Sharing out the kinetic energy in LiH₂⁴⁺ as a bent triatomic

Nuclei 1–3, of charges 3, 1, 1, are fixed in the xy plane with R₁₂ = 1, R₂₃ = 1 and an angle of 150° at 2, which the x axis bisects. An electron in ℝ³, at distances r₁, r₂, r₃ from them, has H = −½Δ − 3/r₁ − 1/r₂ − 1/r₃ in atomic units. How well do fragments of fewer than 3 nuclei bound its ground energy E from below?

Bounds are rounded outwards (lower ones down, upper ones up). Gaps, and the percentages of them closed, come from the printed bounds.

The point group is Cs, and no two sites are equivalent. The distances are
site | to 1 | to 2 | to 3
1 | 0 | 1 | 1.93
2 | 1 | 0 | 1
3 | 1.93 | 1 | 0

If H is an average of Hamiltonians with charges on fewer sites, E is at least the average of their ground energies, since H's ground state is a trial state for each of these fragments. Single atoms do best with charge 5 each and the weights 3/5, 1/5 and 1/5, which gives E ≥ −12.5. For more sites, a search with linear programs picks weights, and charges in steps of 0.5. Pairs are certified in spheroidal coordinates.

With nearest-neighbour pairs:
−½Δ − 4/r₁ − 1/r₂ (sites 1 apart) ≥ −9.010, weight 3/4
−½Δ − 1/r₂ − 4/r₃ (sites 1 apart) ≥ −9.010, weight 1/4
The charges add up: (3/4)(4) = 3 on {1}; (3/4)(1) + (1/4)(1) = 1 on {2}; (1/4)(4) = 1 on {3}. So E ≥ −(3/4)(9.010) − (1/4)(9.010) ≥ −9.010.

With all pairs:
−½Δ − 3/r₁ − 1.5/r₂ (sites 1 apart) ≥ −6.065, weight 2/5
−½Δ − 3/r₁ − 2/r₂ ≥ −6.651, weight 1/5
−½Δ − 3/r₁ − 2.5/r₃ (sites 1.93 apart) ≥ −5.816, weight 2/5
The charges add up: (2/5)(3) + (1/5)(3) + (2/5)(3) = 3 on {1}; (2/5)(1.5) + (1/5)(2) = 1 on {2}; (2/5)(2.5) = 1 on {3}. So E ≥ −(2/5)(6.065) − (1/5)(6.651) − (2/5)(5.816) ≥ −6.083.

All 3 nuclei together, with 12 Sturmian shells each, give −6.077 ≤ E ≤ −6.033 in 1.1 s. Gaps are measured from −6.033.
fragments | site sets tried | lower | gap/(−E) | previous gap closed | added time
atoms | 3 | −12.5 | 107% | – | –
nearest-neighbour pairs | 2 | −9.010 | 49% | 54% | 0.1 s
all pairs | 3 | −6.083 | 0.83% | 98% | 70 ms

By weight, the chosen pairs are 1.37 apart, against 1.31 over all 3 pairs. Searching again without one pair takes −6.083 to −9.010 for {1,3} and −8.520 for {1,2}. The pair bound lets each fragment choose its own state, with these uncertified moments:
state | ⟨−½Δ⟩ | ⟨1/r⟩ at 1 | ⟨1/r⟩ at 2 | ⟨1/r⟩ at 3
{1,2}, charges 3, 1.5 | 4.42 | 2.94 | 1.12 | –
{1,2}, charges 3, 2 | 4.30 | 2.83 | 1.24 | –
{1,3}, charges 3, 2.5 | 4.40 | 2.95 | – | 0.549
all 3 | 4.4 | 2.96 | 1.08 | 0.543

The nuclei repel by at least 5.552, so the −9.010 from nearest-neighbour pairs, unlike the atoms' bound, puts this geometry above −4.5, the energy of Li²⁺ and 2 distant bare nuclei.